Weighted clusters for the spin-1/2 Heisenberg model on a modulated body-centred cubic lattice, J = (1, 1, 0.8, 0.5)

Spins 1/2 sit on an infinite body-centred cubic lattice with a periodic pattern of couplings. Its 3D cell has four sites (A1 to A4), and A2(−1,0,0) is A2 shifted by (−1,0,0) cells. Each cell's 16 bonds form four symmetry classes:
class 1, J₁ = 1: A1–A2, A1–A3, A2–A4, A3–A4 (making squares)
class 2, J₂ = 1: A1–A2(−1,0,0), A1–A3(−1,0,0), A2–A4(1,0,0), A3–A4(1,0,0) (making squares)
class 3, J₃ = 0.8: A1–A2(−1,0,−1), A1–A3(−1,−1,0), A2–A4(1,−1,0), A3–A4(1,0,−1) (making squares)
class 4, J₄ = 0.5: A1–A2(0,0,−1), A1–A3(0,−1,0), A2–A4(0,−1,0), A3–A4(0,0,−1) (making squares)
H = Σ J Sᵢ·Sⱼ counts each bond once, with ħ = 1. Bound the ground-state energy per site, e.

Bounds are rounded outwards (lower ones down, upper ones up). Gaps and percentages come from the printed numbers.

Let c₁, c₂, c₃, c₄ be the means of ⟨S·S⟩ over each class. Then e = c₁ + c₂ + 0.8 c₃ + 0.5 c₄. Adding angular momenta shows 2c₁ + 2c₂ + 2c₄ ≥ −2 on a six-arm star (A1, A2, A3, A2(−1,0,0), A2(0,0,−1), A3(−1,0,0), A3(0,−1,0)), 2c₁ + 2c₂ + 2c₃ ≥ −2 on a six-arm star (A1, A2, A3, A2(−1,0,0), A3(−1,0,0), A2(−1,0,−1), A3(−1,−1,0)) and 2c₁ + 2c₂ + 2c₃ + 2c₄ ≥ −5/2 on an eight-arm star. Multiplying by 0.1, 0.25 and 0.15 and summing gives e ≥ −1.0750.

Any state bounds e from above. These repeat a unit along the given cell vectors, perhaps with commuting or disjoint gates on top, so that interval arithmetic can evaluate them on the infinite lattice.
optimized unit | repeated by | e ≤
four unentangled spins | (1,0,0) (0,1,0) (0,0,1) | −0.825 + 10⁻⁶
four spins with 16 commuting gates exp(−iθSᶻSᶻ), one a bond, in local axes | (1,0,0) (0,1,0) (0,0,1) | −0.9422
one 16-site cluster | (2,1,−1) (1,0,1) (1,−1,0) | −0.9044
one 16-site cluster joined by three 4-site and one 3-site gate | (2,1,−1) (1,0,1) (1,−1,0) | −0.9294

For Anderson's cluster bound, spread one cell's total couplings, 4 for c₁, 4 for c₂, 3.2 for c₃ and 2 for c₄, over the matching terms in a cluster, to make an operator W. Averaged over its symmetry copies, ⟨W⟩ = 4e in the ground state, so e ≥ λ/4 for its lowest eigenvalue λ. The weights can be tuned, and other terms added with weights that cancel over equivalent places, since neither changes that average. These are six of 50 clusters tried with tuned weights, each the best trade-off of bound and simplicity in its size range, except III, picked as a weaker contrast:
I, A1 with four of its eight neighbours and one further site: A1, A2(−1,0,−1), A3(−1,−1,0), A1(−1,0,0), A2(−1,0,0), A3(−1,0,0)
II, A1 with six of its eight neighbours and one further site: A1, A2(−1,0,−1), A3(−1,−1,0), A1(−1,0,0), A2(−1,0,0), A3(−1,0,0), A2, A3
III, a square with four of its 20 neighbours: A1, A2(−1,0,0), A4(0,−1,0), A3(−1,−1,0), A2, A1(−1,0,0), A3(0,−1,0), A4(−1,−1,0)
IV, A1 with its eight neighbours and two further sites: A1, A2(−1,0,0), A3(−1,0,0), A1(−1,0,0), A4, A2(−1,0,−1), A3(−1,−1,0), A2, A3, A2(0,0,−1), A3(0,−1,0)
V, A1 with its eight neighbours and three further sites: A1, A2(−1,0,0), A3(−1,0,0), A4, A2, A3, A2(0,0,−1), A3(0,−1,0), A1(1,0,0), A2(−1,0,−1), A3(−1,−1,0), A1(−1,0,0)
VI, a class-2 square with twelve of its 20 neighbours: A1, A2(−1,0,0), A4, A3(−1,0,0), A2, A3, A1(−1,0,0), A4(−1,0,0), A1(0,1,0), A1(0,0,1), A4(0,−1,0), A4(0,0,−1), A2(−1,1,0), A2(−1,0,−1), A3(−1,−1,0), A3(−1,0,1)

The table has certified lower bounds on e, with the number of free weights in brackets. The gap is from a row's best bound to the best trial state's energy, relative to that energy's magnitude, 0.9422.
cluster | sites | bonds by class | equal weights | tuned weights | added pair terms | added four-site terms | gap | seconds
I | 6 | 2+2+2+2 | −1.2577 | none free | none free | none free | 33% | <0.1
II | 8 | 4+2+2+2 | −1.1484 | −1.1345 (1) | −1.1298 (3) | none free | 20% | 0.2
III | 8 | 4+2+2+4 | −1.2580 | none free | −1.2574 (1) | none free | 33% | 0.3
IV | 11 | 6+4+2+4 | −1.1243 | −1.0425 (4) | −1.0408 (13) | −1.0408 (43) | 10% | 1
V | 12 | 6+6+4+4 | −1.1285 | −1.0421 (6) | −1.0403 (17) | not run | 10% | 1
VI | 16 | 8+8+8+8 | −1.1593 | −1.0977 (1) | −1.0958 (2) | not run | 16% | 23
On V, tuned weights close 46% of the gap from −1.1285 and added pair terms 0.97%. The 12 sites of V beat the 16 of VI by 0.0555.

Number the sites of IV from 1 to 11. Each row's terms share its weight evenly.
for | terms | equal weight | mean in a ground state of that W | tuned weight
c₁ | 1–8, 1–9 | 4/3 | −0.256 | 3.7
c₁ | 2–4, 3–4 | 4/3 | −0.379 | 0.1
c₁ | 5–8, 5–9 | 4/3 | −0.337 | 0.2
c₂ | 1–2, 1–3 | 2 | −0.284 | 3.8
c₂ | 2–5, 3–5 | 2 | −0.394 | 0.2
c₃ | 1–6, 1–7 | 3.2 | −0.399 | 3.2
c₄ | 1–10, 1–11 | 1 | −0.222 | 2.1
c₄ | 4–6, 4–7 | 1 | −0.345 | −0.1
Equal weights let c₁ be −0.379 on 2–4 but −0.256 on the equivalent 1–8. Tuning gives these two terms the weights 0.050 and 1.9, and both means become −0.331 in a mixture of the tuned W's lowest states. For total Sᶻ = 1/2, 3/2, 5/2, 7/2, 9/2, W's lowest levels are −4.1704, −4.1704, −4.1704, −4.1697, −3.9433, and no other sector goes below the least of them. With these rounded weights, interval Cholesky factorization proves W ≥ −4.1704, so e ≥ −1.0426. The table's −1.0425 comes from a separate certificate, with the weights tuned to seven decimals.

That optimum still tells apart operators that the lattice makes equivalent. Added terms equalize the set below, the best of up to four tried, using two of the nine further free weights.
added terms | mean beforehand | weight
S·S on 1–4 | 0.240 | −3.2
S·S on 2–8, 3–9 | 0.249 | 2.1
S·S on 6–10, 7–11 | 0.248 | 1.1
The eight earlier weights are now 3.8, 0, 0.2, 3.8, 0.2, 3.2, 2.3, −0.3. With this rounding, W ≥ −4.1632, so e ≥ −1.0408, a gain of 0.0018.

The best lower bound is the table's entry for V with added pair terms, whose certificate isn't printed. So −1.0403 ≤ e ≤ −0.9422, which is 0.1172 to 0.2153 below the unentangled state's −0.825. Quantum Monte Carlo on 1152 sites at temperature 1/40 gives an uncertified −0.9594 ± 0.0002, 82% of the way from the lower bound to the upper.
uncertified mean | optimum of cluster V | best trial state | difference × coefficient in e
c₁ | −0.3295 | −0.2974 | 0.0321
c₂ | −0.3290 | −0.2974 | 0.0316
c₃ | −0.3043 | −0.2772 | 0.0217
c₄ | −0.2764 | −0.2511 | 0.0127
The last column adds up to 0.0981, which is cluster V's gap.

Retuning cluster V, without added terms, at other values of J₂ gives these bounds, beside its uncertified means:
J₂ | e ≥ | c₁ | c₂ | c₃ | c₄
0.25 | −0.8273 | −0.37 | −0.23 | −0.33 | −0.27
0.5 | −0.8901 | −0.36 | −0.27 | −0.33 | −0.27
0.75 | −0.9625 | −0.34 | −0.31 | −0.32 | −0.27
1.25 | −1.1272 | −0.32 | −0.35 | −0.30 | −0.26
1.5 | −1.2168 | −0.31 | −0.37 | −0.29 | −0.25
2 | −1.4064 | −0.28 | −0.39 | −0.27 | −0.24
Used as a trial state at another J₂, the original ground state has energy e + (c₂)(J₂ − 1), which can't be below that row's bound. Since e ≤ −0.9422, J₂ = 2 gives c₂ ≥ (−1.4064 + 0.9422)/1 ≥ −0.465 and J₂ = 0.25 gives c₂ ≤ (−0.8273 + 0.9422)/(−0.75) ≤ −0.153.